Moment hierarchy for the mixed-spin (1, 1/2) Heisenberg model on the two-sublattice NbO net

Spins 1 (A sites) and 1/2 (B sites) sit on the infinite NbO net (a cubic net of square-planar sites). Its 3D cell has six sites (A1 to A3, B1 to B3), and B1(−1,0,0) is B1 shifted by (−1,0,0) cells. Each cell's twelve bonds are equivalent, with J = 1: A1–B1, A1–B1(−1,0,0), A1–B3, A1–B3(0,0,−1), A2–B1, A2–B1(0,1,0), A2–B2, A2–B2(0,0,−1), A3–B2, A3–B2(−1,0,0), A3–B3, A3–B3(0,1,0).
H = Σ J Sᵢ·Sⱼ counts each bond once, with ħ = 1. Bound the ground-state energy per site, e.

Bounds and proved ranges are rounded outwards (lower ends down, upper ends up). Gaps and percentages come from the printed numbers.

Let c be the mean of ⟨S·S⟩ over the bonds. Then e = 2c. Squares give a first bound. Their four-spin terms cancel by S×S = iS, and an unbonded pair is given its extreme S·S.
Let S be B1's spin, and L the sum over A1, A1(1,0,0), A2, A2(0,−1,0). For U = −5S − 0.5 L + iS×L and V = 2.5 + S·L,
  0 ≤ U†·U + V² = 25 + 18S·L + L².
On average S·L = 4c and L² ≤ 20, so 72c ≥ −45.
Multiplying by 1/36 gives e ≥ −1.2500.

Any state bounds e from above. These repeat a unit along the given cell vectors, perhaps with commuting or disjoint gates on top, so that interval arithmetic can evaluate them on the infinite lattice.
optimized unit | repeated by | e ≤
six unentangled spins | (1,0,0) (0,1,0) (0,0,1) | −1 + 10⁻⁶
six spins with 12 commuting gates exp(−iθSᶻSᶻ), one a bond, in local axes | (1,0,0) (0,1,0) (0,0,1) | −1.1799
one 12-site cluster | (1,1,0) (1,0,1) (0,1,1) | −1.1146
two 12-site clusters joined by eight 3-site gates | (1,1,−1) (1,0,1) (1,−1,−1) | −1.1775

The matrix ⟨P†Q⟩ over any list of operators is positive semidefinite in every state. A ground state averaged over symmetries keeps its energy, so entries can be equated under translations and 48 point operations, and many vanish or coincide by spin symmetries and time reversal. Optimizing over the remaining entries, or moments, is a semidefinite program, whose dual certificate is verified in interval arithmetic. Lists are centred on A1 and B1, with 1 included, and reach is the sum of an operator's sites' distances from the centre, in bonds. For example, with A1, B1, B3 as sites 0 to 2, the matrix's real part, summed over components, includes
P \ Q | S₀ | S₁ | S₂ | iS₀×S₁ | iS₀×S₂
S₀ | 2 | c | c | −c | −c
S₁ | c | 3/4 | ⟨S₁·S₂⟩ | c | 0
S₂ | c | ⟨S₁·S₂⟩ | 3/4 | 0 | c
iS₀×S₁ | −c | c | 0 | 1 − (1/2)c | 2⟨S₁·S₂⟩ − Re⟨(S₀·S₁)(S₀·S₂)⟩
iS₀×S₂ | −c | 0 | c | 2⟨S₁·S₂⟩ − Re⟨(S₀·S₁)(S₀·S₂)⟩ | 1 − (1/2)c

rung | operators added (how many at each centre) | moments | e ≥ | relative gap to −1.1799 | seconds
1 | Sᵢ to reach 1 (5+5) | 5 | −2.4495 | 108% | <0.1
2 | Sᵢ to reach 4 (95+95) | 93 | −2.4495 | 108% | 0.1
3 | Sᵢ·Sⱼ on bonds to reach 7 (128+128) | 262 | −1.5448 | 31% | 0.7
4 | Sᵢ×Sⱼ on bonds to reach 5 (52+52) | 404 | −1.2757 | 8.1% | 1
5 | rank-2 SᵢSⱼ on bonds to reach 5 (52+52) | 404 | −1.2757 | 8.1% | 1
6 | products of spins two steps apart to reach 2 (54+54) | 814 | −1.2148 | 3.0% | 3
7 | three-spin products to reach 3 (72+72) | 1226 | −1.2097 | 2.5% | 5
8 | Sᵢ to reach 5 (171+171); Sᵢ·Sⱼ on bonds to reach 9 (252+252); Sᵢ×Sⱼ on bonds to reach 7 (128+128); rank-2 SᵢSⱼ on bonds to reach 7 (128+128); products of spins two steps apart to reach 4 (222+222); three-spin products to reach 5 (120+120) | 3948 | −1.2061 | 2.2% | 54
Rank 2 is the symmetric traceless part of the tensor product, and pairs two steps apart get all three products. Three-spin products live on connected triples, as Sᵢ(Sⱼ·Sₖ) and Sᵢ·(Sⱼ×Sₖ). The levels of a four-arm star require 4c ≥ −2.5, but rungs 1, 2, 3, 4 and 5 have −4.899, −4.899, −3.090, −2.551 and −2.551. Rung 6 has −2.430. Here and below, a list inherits the bound of any list that it contains, where that is higher than its own solve gave.

Starting from rung 7's −1.2097, each group of operators is either dropped or extended by one shell, and the extensions' gains were used to choose rung 8:
operators | e ≥ if dropped | next reach (how many) | moments | e ≥ if extended
Sᵢ | −1.2218 | 5 (171+171) | 1575 | −1.2094
Sᵢ·Sⱼ on bonds | −1.2101 | 9 (252+252) | 1533 | −1.2097
Sᵢ×Sⱼ on bonds | −1.2285 | 7 (128+128) | 1616 | −1.2084
rank-2 SᵢSⱼ on bonds | −1.2098 | 7 (128+128) | 1616 | −1.2097
products of spins two steps apart | −1.2141 | 4 (222+222) | 2145 | −1.2074
three-spin products | −1.2148 | 5 (120+120) | 1791 | −1.2085
Dropping Sᵢ×Sⱼ on bonds costs most, 0.0188 or 63% of that rung's gap. Of the extensions that were run, that of products of spins two steps apart gains most, 0.0023 or 7.7% of that rung's gap. Adding Sᵢ·Sⱼ on bonds gained 0.9047 at first, but only 0.0004 of that is lost by dropping them now.

Rung 8 raises the −1.2500 worked out above to −1.2061, with a separate certificate that isn't printed. So −1.2061 ≤ e ≤ −1.1799, which is 0.1799 to 0.2061 below the unentangled state's −1. Quantum Monte Carlo on 1296 sites at temperature 1/20 gives an uncertified −1.1962 ± 0.0002, 38% of the way from the lower bound to the upper. Minimizing and maximizing a mean under rung 7 and e ≤ −1.1799 bounds it too.
symmetry-averaged mean | rung 8, uncertified | proved range
S·S on A1–A2 (2 steps) | 0.908 | 0.766 to 0.973
S·S on A1–A1(1,0,0) (2 steps) | 0.905 | 0.734 to 0.978
S·S on A1–B2 (3 steps) | −0.410 | −0.502 to −0.279
S·S on A1–B1(0,1,0) (3 steps) | −0.405 | −0.506 to −0.238
S·S on A1–A1(0,1,0) (4 steps) | 0.894 | ≥ 0.403